Handy–Bessis bounds for the asymmetric double well x⁸ − 0.1x⁷ − 4x⁶ − 0.25x³

A particle on the whole line has H = ½p² + V, with V = x⁸ − 0.1x⁷ − 4x⁶ − 0.25x³ and ħ = m = 1. V has a local minimum of −33.5 at x ≈ 1.78; a local minimum of −21.5 at x ≈ −1.68; a local maximum of 0.00404 at x ≈ −0.320. Bound the lowest level, E₀.

Bounds, including derived ones, are rounded outwards (lower ones down, upper ones up). Widths come from the printed numbers.

The lowest state has no node, so μₜ = ∫xᵗψ dx are the moments of a positive measure. For a test function h, (H − E)h = R with
  R = −0.5h″ + (x⁸ − 0.1x⁷ − 4x⁶ − 0.25x³ − E)h.
At E = E₀, ∫Rψ dx = 0. Taking h = xᵗ gives
  μₜ₊₈ − 0.1μₜ₊₇ − 4μₜ₊₆ − 0.25μₜ₊₃ − Eμₜ − 0.5t(t − 1)μₜ₋₂ = 0
With μ₀ = 1, in terms of E, μ₁, μ₂, μ₃, μ₄, μ₅, μ₆ and μ₇,
  μ₈ = E + 0.25μ₃ + 4μ₆ + 0.1μ₇
  μ₉ = 0.1E + Eμ₁ + 0.025μ₃ + 0.25μ₄ + 0.4μ₆ + 4.01μ₇
  μ₁₀ = (2000 + 8020E + 200Eμ₁ + 2000Eμ₂ + 2005μ₃ + 50μ₄ + 500μ₅ + 32080μ₆ + 1602μ₇)/2000
  μ₁₁ = (2000 + 16020E + 60000μ₁ + 80200Eμ₁ + 2000Eμ₂ + 4005μ₃ + 20000Eμ₃ + 20050μ₄ + 500μ₅ + 69080μ₆ + 322402μ₇)/20000

Their Hankel matrix must be positive. For instance,
  μ₆μ₈ − μ₇² = Eμ₆ + 0.25μ₃μ₆ + 4μ₆² + 0.1μ₆μ₇ − μ₇² ≥ 0
Where that fails, some h has R > 0, which the integral above forbids at E₀. At E = −27,
  h = x⁶ − 6x⁵ + 13x⁴ − 15x³ + 18.6x² − 23.25x + 12.28
  h″ = 30x⁴ − 120x³ + 156x² − 90x + 37.2
  R = x¹⁴ − 6.1x¹³ + 9.6x¹² + 7.7x¹¹ − 31.9x¹⁰ + 34.64x⁹ − 58.295x⁸ + 88.522x⁷ − 18.37x⁶ − 166.65x⁵ + 341.8125x⁴ − 348.07x³ + 424.2x² − 582.75x + 312.96
R is positive, with minimum 0.027 at x ≈ 1.77. As h > 0 too, the local energy E + R/h exceeds E, and E₀ > −27 (Barta).
The table has the best bounds found as more moments are used, each with an exactly checked h. Diagonalization guides the search for E. The interval's width is relative to the first excitation energy, E₁ − E₀ ≈ 10.3.

moments up to | matrix size | E₀ | width | seconds
x⁸ | 5 | ≥ −33.6 | — | 0.03
x¹⁰ | 6 | ≥ −33.6 | — | 0.04
x¹² | 7 | ≥ −28.0 | — | 0.06
x¹⁴ | 8 | [−26.2, 0.4] | 2.6 | 0.1
x¹⁶ | 9 | [−25.9, −0.01] | 2.5 | 0.1
x²⁰ | 11 | [−23.9, −21.0] | 0.28 | 0.1
x²⁴ | 13 | [−23.54, −22.82] | 0.070 | 0.2
x²⁸ | 15 | [−23.14, −22.90] | 0.023 | 0.2
x³² | 17 | [−23.113, −23.042] | 0.0069 | 0.3
x⁴⁰ | 21 | [−23.0673, −23.0617] | 5.4×10⁻⁴ | 0.5

Any positive factor may multiply both the measure and the test function, which changes the recursion. With moments up to x²⁴, and factors scaled to the diagonalized state's size:

factor | E₀ | width
exp(−0.04x²) | [−23.54, −22.81] | 0.071
exp(−0.1x²) | [−23.53, −22.79] | 0.072
exp(−0.2x²) | [−23.49, −22.73] | 0.074
exp(−0.006x⁴) | [−23.51, −22.83] | 0.066
exp(−0.014x⁴) | [−23.48, −22.82] | 0.064
exp(−0.04x⁴) | [−23.36, −22.79] | 0.055

With the factor exp(−0.04x⁴),
  R = −0.5h″ + 0.16x³h′ + (x⁸ − 0.1x⁷ − 4.0128x⁶ − 0.25x³ + 0.24x² − E)h
  μₜ₊₈ − 0.1μₜ₊₇ − 4.0128μₜ₊₆ − 0.25μₜ₊₃ + 0.08(2t + 3)μₜ₊₂ − Eμₜ − 0.5t(t − 1)μₜ₋₂ = 0

moments up to | E₀ with this factor | width | seconds
x⁸ | ≥ −33.3 | — | 0.03
x¹⁰ | [−32.5, 0.4] | 3.2 | 0.05
x¹² | [−28.7, −0.3] | 2.8 | 0.07
x¹⁴ | [−25.4, −0.6] | 2.4 | 0.08
x¹⁶ | [−25.3, −0.8] | 2.4 | 0.1
x²⁰ | [−24.0, −21.9] | 0.20 | 0.1
x²⁴ | [−23.36, −22.79] | 0.055 | 0.2
x²⁸ | [−23.14, −22.97] | 0.017 | 0.2
x³² | [−23.090, −23.041] | 0.0048 | 0.3
x⁴⁰ | [−23.0653, −23.0619] | 3.3×10⁻⁴ | 0.5

Let E* be the lowest level for V = x⁸ − 0.05x⁷ − 4x⁶ − 0.25x³. With test functions exp(−0.04x⁴) h,
  R = −0.5h″ + 0.16x³h′ + (x⁸ − 0.05x⁷ − 4.0128x⁶ − 0.25x³ + 0.24x² − E)h
  μₜ₊₈ − 0.05μₜ₊₇ − 4.0128μₜ₊₆ − 0.25μₜ₊₃ + 0.08(2t + 3)μₜ₊₂ − Eμₜ − 0.5t(t − 1)μₜ₋₂ = 0
  μ₈ = (2500E − 600μ₂ + 625μ₃ + 10032μ₆ + 125μ₇)/2500
  μ₉ = (2500E + 50000Eμ₁ − 600μ₂ − 19375μ₃ + 12500μ₄ + 10032μ₆ + 200765μ₇)/50000
At E = −24,
  h = x⁶ − 8x⁵ + 26x⁴ − 44.6x³ + 43.8x² − 24.25x + 6.158
  h′ = 6x⁵ − 40x⁴ + 104x³ − 133.8x² + 87.6x − 24.25
  h″ = 30x⁴ − 160x³ + 312x² − 267.6x + 87.6
  R = x¹⁴ − 8.05x¹³ + 22.3872x¹² − 13.7976x¹¹ − 58.3028x¹⁰ + 152.28088x⁹ − 165.19014x⁸ + 82.1825x⁷ + 33.3191776x⁶ − 235.062x⁵ + 639.5905x⁴ − 1001.6395x³ + 896.67792x² − 448.2x + 103.992
R is positive, with minimum 0.013 at x ≈ 1.76. Also h > 0, so E* > −24.
Moments up to x⁴⁰ put E* in [−20.7045, −20.7009], and E* − E₀ in [2.3574, 2.3644].